The Ising ferromagnet in a field on the fluorite net, from its Lee–Yang zeros

The infinite fluorite net has sites A, B and C in each cell (r₁,r₂,r₃). The bonds are A–B, A–B(−1,0,0), A–B(0,−1,0), A–B(0,0,−1), B–C, B–C(−1,0,0), B–C(0,−1,0), B–C(0,0,−1) and their translates, where a bare letter means cell 0. Relative to all spins up, each bond of unlike spins has weight u = e^(−2βJ) = 3/4, and each down spin z = e^(−2βh) = 1/4. Bound p = lim (ln Z)/N per site.

Bounds are rounded outwards (lower ones down, upper ones up), and the table's gaps come from the printed numbers.

By Lee and Yang all zeros lie at z = e^(iθ), so p is the mean of g(x) = ½ ln(9/16 + (1/4)x) over x = 2 − 2cos θ in [0, 4], and g's derivatives alternate in sign. The cluster expansion p = Σ bₖzᵏ gives cₖ = ⟨cos kθ⟩ = −k bₖ, and then ⟨x⟩ = 2 − 2c₁, ⟨x²⟩ = 6 − 8c₁ + 2c₂, and so on.

A cell has two sites of coordination 4 and one site of coordination 8, eight bonds, no triangles and six four-rings. Expanding the density of down spins on Weitz's tree of self-avoiding walks gives, per cell of three sites:
3b₁ = 2u⁴ + u⁸, so c₁ ≈ −0.2443
3b₂ = −u⁸ + 8u¹⁰ − 8u¹² − (1/2)u¹⁶, so c₂ ≈ −0.06132
3b₃ = (86/3)u¹² − 64u¹⁴ + 48u¹⁶ − 32u¹⁸ + 20u²⁰ + (1/3)u²⁴, so c₃ ≈ −0.1321
3b₄ = 56u¹⁴ − (437/2)u¹⁶ + 432u¹⁸ − 672u²⁰ + 664u²² − 302u²⁴ + 80u²⁶ − 40u²⁸ − (1/4)u³², so c₄ ≈ −0.03487
3b₅ = 70u¹⁶ − 376u¹⁸ + (8582/5)u²⁰ − 5272u²² + 8802u²⁴ − 8488u²⁶ + 5902u²⁸ − 3464u³⁰ + 1200u³² − 160u³⁴ + 70u³⁶ + (1/5)u⁴⁰, so c₅ ≈ −0.05114
3b₆ = 56u¹⁸ − 164u²⁰ + 3672u²² − (66427/3)u²⁴ + 59896u²⁶ − 100032u²⁸ + (372008/3)u³⁰ − 116192u³² + 74736u³⁴ − (99116/3)u³⁶ + 12752u³⁸ − 3714u⁴⁰ + 280u⁴² − 112u⁴⁴ − (1/6)u⁴⁸, so c₆ ≈ −0.02719
The next cₖ are about −0.00628, −0.00718.

For k = 0, 1, …, the moments mₖ = ⟨xᵏ⟩ begin 1, 81547/32768, then about 7.83184, 26.8578, 95.9734, 351.192. The means of (4 − x)xᵏ begin 49525/32768, then about 2.12263, 4.46959, 11.4576, 32.7022. These means, and the rules and series below, use the unrounded cₖ.

A Gauss, Radau or Lobatto rule replaces the spectrum by a few weighted nodes with the same moments up to order K, fixing none, one or both ends of x's range as nodes. The others are the roots of a polynomial that is orthogonal under the weight which vanishes at those ends. The rule integrates a Hermite interpolant of g, whose remainder has one sign, so rules with a node at 0 give lower bounds and the others upper bounds.
K = 1: Lobatto gives 0.3778 g(0) + 0.6222 g(4) ≈ −0.109 + 0.139, so p ≥ 0.030.
   Gauss gives g(2.489), so p ≤ 0.085.
K = 2: Radau gives 0.2092 g(0) + 0.7908 g(3.147) ≈ −0.0602 + 0.1184, so p ≥ 0.0582.
   Radau gives 0.582293 g(1.40443) + 0.41771 g(4) ≈ −0.026306 + 0.093209, so p ≤ 0.0670.
K = 3: Lobatto gives 0.12583 g(0) + 0.53214 g(2.1057) + 0.3420 g(4) ≈ −0.03620 + 0.02267 + 0.07632, so p ≥ 0.0627.
   Gauss, from the roots of x² − 4.49604x + 3.35709, gives 0.40764 g(0.94552) + 0.59236 g(3.5505) ≈ −0.04577 + 0.11008, so p ≤ 0.0644.
K = 4: Radau, from the roots of x² − 5.1801x + 5.5098, gives 0.0817451 g(0) + 0.408749 g(1.4953) + 0.509506 g(3.6848) ≈ −0.02352 − 0.01345 + 0.10051, so p ≥ 0.06354.
   Radau, from the roots of x² − 3.480245x + 1.930472, gives 0.301687 g(0.692480) + 0.423637 g(2.78776) + 0.274676 g(4) ≈ −0.046315 + 0.048860 + 0.061292, so p ≤ 0.06384.

Gaps are relative to the last row's midpoint, p ≈ 0.0637.
K | p ≥ | p ≤ | gap/p
5 | 0.063690 | 0.063749 | 0.093%
6 | 0.063719 | 0.063732 | 0.020%
7 | 0.0637251 | 0.0637277 | 0.0041%
8 | 0.06372635 | 0.06372689 | 0.00085%
These rules and 8 exact moments took 3 s. The cluster expansion begins with about 0.06108 + 0.001916 + 0.0006882 + 3.406×10⁻⁵ ≈ 0.06372. Over a range of z, K = 8 gives:
z | p ≥ | p ≤
1/10 | 0.024782 | 0.024783
1/4 | 0.063726 | 0.063727
1/2 | 0.13612 | 0.13633
3/4 | 0.2210 | 0.2259
9/10 | 0.272 | 0.292

The magnetization is M = ⟨(15/16)/(9/16 + (1/4)x)⟩. That function's derivatives have the opposite signs, so the K = 8 rules swap sides and give 0.8656620 ≤ M ≤ 0.8656712. Using only |cₖ| ≤ 1 beyond order 8 would leave a gap of 1.1×10⁻⁶ in p, 2.0 times the one in the row K = 8.